A sum of squares for the Majorana–Hubbard model on an infinite chain of period four

The γᵢ are Hermitian, with γᵢγⱼ + γⱼγᵢ = 2δᵢⱼ, and both fermion parities are allowed. A string is a Hermitian product such as iγ₁γ₂, and squares to 1. H is the sum of h over all shifts of the site numbers by multiples of 4. Enclose the ground-state energy per cell, e₀, for
  (a) h = iγ₁γ₂ + 2iγ₂γ₃ + 2iγ₃γ₄ + 2iγ₄γ₅ + γ₄γ₅γ₆γ₇
  (b) h = iγ₁γ₂ − iγ₂γ₃ + iγ₃γ₄ − iγ₄γ₅ + γ₂γ₃γ₄γ₅

Bounds are rounded outwards (lower ones down, upper ones up). Unless stated otherwise, percentages come from the rounded numbers as printed.

(a) Giving each term its own lowest eigenvalue, e₀ ≥ −8. The aim is to write the energy as a constant plus squares A†A, whose means cannot be negative. H is unchanged by shifts. Average the ground state over them, and write ≃ between operators that then have equal means. Take
  A₁ = 8 + 6iγ₂γ₃ + 6iγ₃γ₄ + γ₁γ₃ − 3γ₃γ₅
    A₁†A₁ = 146 + 96iγ₂γ₃ + 96iγ₃γ₄ + 12iγ₁γ₂ − 36iγ₂γ₅ − 12iγ₁γ₄ + 36iγ₄γ₅
  A₂ = 3γ₂ + 5γ₄ − 3γ₆ − γ₈ + 6iγ₅
    A₂†A₂ = 80 + 36iγ₂γ₅ + 60iγ₄γ₅ + 36iγ₅γ₆ + 12iγ₅γ₈ ≃ 80 + 36iγ₂γ₅ + 60iγ₄γ₅ + 36iγ₁γ₂ + 12iγ₁γ₄
Let W = A₁†A₁ + A₂†A₂, and compare it with the energy term by term:
operator | coefficient in W | in 48h
iγ₁γ₂ | 12 + 36 = 48 | 48
iγ₂γ₃ | 96 | 96
iγ₃γ₄ | 96 | 96
iγ₄γ₅ | 36 + 60 = 96 | 96
γ₄γ₅γ₆γ₇ | 0 | 48
iγ₂γ₅ | −36 + 36 = 0 | 0
iγ₁γ₄ | −12 + 12 = 0 | 0
1 | 146 + 80 = 226 | 0
So 48h ≃ W − 226 + 48γ₄γ₅γ₆γ₇. As ⟨W⟩ ≥ 0 and no string's mean exceeds 1 in size, e₀ ≥ (−226 − 48)/48 = −137/24 ≥ −5.7084.

For an upper bound, start from the state with iγ₂γ₃ = iγ₄γ₅ = −1, repeated every four sites. With c = cos θ and s = sin θ, U = exp(iθG/2) has U†PU = cP + i·sPG if P anticommutes with G. Apply U, with all its repeats, in turn for
  G = iγ₃γ₅, c₁ = 24/25, s₁ = 7/25
  G = iγ₄γ₆, c₂ = 40/41, s₂ = −9/41
Only products of the fixed strings have nonzero means in the starting state, so ⟨iγ₁γ₂⟩ = c₁s₂ = −216/1025, ⟨iγ₂γ₃⟩ = ⟨iγ₄γ₅⟩ = −c₁c₂ = −192/205, ⟨iγ₃γ₄⟩ = −s₁c₂ = −56/205, ⟨γ₄γ₅γ₆γ₇⟩ = −c₁² = −576/625. This gives ⟨h⟩ = −216/1025 + 2·(−192/205) + 2·(−56/205) + 2·(−192/205) − 576/625 ≤ −5.4250.

Hence −5.7084 ≤ e₀ ≤ −5.4250, a gap of 5.2% of the trial energy's depth below the spectrum's mean (at 0). A ring of 16 sites gives −5.462 (uncertified). Of the unrounded lower bound's slack in that ring, in shares rounded to add up, the squares in turn hold 14%, 41%, and the leftover terms 45%.

(b) Term by term, e₀ ≥ −5. Average as before. Take
  A₁ = 8 + 3iγ₁γ₂ + 7γ₂γ₃γ₄γ₅ + iγ₂γ₃γ₄γ₆
    A₁†A₁ = 123 + 48iγ₁γ₂ + 112γ₂γ₃γ₄γ₅ − 6γ₁γ₃γ₄γ₆ + 14iγ₅γ₆ ≃ 123 + 62iγ₁γ₂ + 112γ₂γ₃γ₄γ₅ − 6γ₁γ₃γ₄γ₆
  A₂ = 5 + 6iγ₅γ₆ − 4iγ₆γ₇ − 4γ₄γ₆ + iγ₁γ₃γ₄γ₅
    A₂†A₂ = 94 + 60iγ₅γ₆ − 40iγ₆γ₇ − 48iγ₄γ₅ + 12γ₁γ₃γ₄γ₆ − 32iγ₄γ₇ ≃ 94 + 60iγ₁γ₂ − 40iγ₂γ₃ − 48iγ₄γ₅ + 12γ₁γ₃γ₄γ₆ − 32iγ₄γ₇
  A₃ = 2γ₁ + 7γ₃ + 7iγ₂ + 4iγ₄
    A₃†A₃ = 118 + 28iγ₁γ₂ + 16iγ₁γ₄ − 98iγ₂γ₃ + 56iγ₃γ₄
  A₄ = 8γ₄ + iγ₁ − 4iγ₃ − 6iγ₅ + iγ₇
    A₄†A₄ = 118 − 16iγ₁γ₄ + 64iγ₃γ₄ − 96iγ₄γ₅ + 16iγ₄γ₇
Let W = 2A₁†A₁ + A₂†A₂ + 2A₃†A₃ + 2A₄†A₄:
operator | in W | in 240h
iγ₁γ₂ | 2·62 + 60 + 2·28 = 240 | 240
iγ₂γ₃ | −40 + 2·(−98) = −236 | −240
iγ₃γ₄ | 2·56 + 2·64 = 240 | 240
iγ₄γ₅ | −48 + 2·(−96) = −240 | −240
γ₂γ₃γ₄γ₅ | 2·112 = 224 | 240
γ₁γ₃γ₄γ₆ | 2·(−6) + 12 = 0 | 0
iγ₄γ₇ | −32 + 2·16 = 0 | 0
iγ₁γ₄ | 2·16 + 2·(−16) = 0 | 0
1 | 2·123 + 94 + 2·118 + 2·118 = 812 | 0
So 240h ≃ W − 812 − 4iγ₂γ₃ + 16γ₂γ₃γ₄γ₅. Thus e₀ ≥ (−812 − 4 − 16)/240 = −52/15 ≥ −3.4667.

For an upper bound, start from the state with iγ₂γ₃ = iγ₄γ₅ = 1, repeated every four sites. Apply U, with all its repeats, in turn for
  G = iγ₂γ₄, c₁ = 15/17, s₁ = 8/17
  G = iγ₄γ₆, c₂ = 40/41, s₂ = 9/41
Then ⟨iγ₁γ₂⟩ = −c₁s₂ = −135/697, ⟨iγ₂γ₃⟩ = ⟨iγ₄γ₅⟩ = c₁c₂ = 600/697, ⟨iγ₃γ₄⟩ = −s₁c₂ = −320/697, ⟨γ₂γ₃γ₄γ₅⟩ = −c₂² = −1600/1681. This gives ⟨h⟩ = −135/697 − 600/697 − 320/697 − 600/697 − 1600/1681 ≤ −3.3262.

Hence −3.4667 ≤ e₀ ≤ −3.3262, a gap of 4.2% of the trial energy's depth below the spectrum's mean (at 0). A ring of 16 sites gives −3.370. The squares hold 23%, 37%, 9%, 24%, and the leftover terms 7%.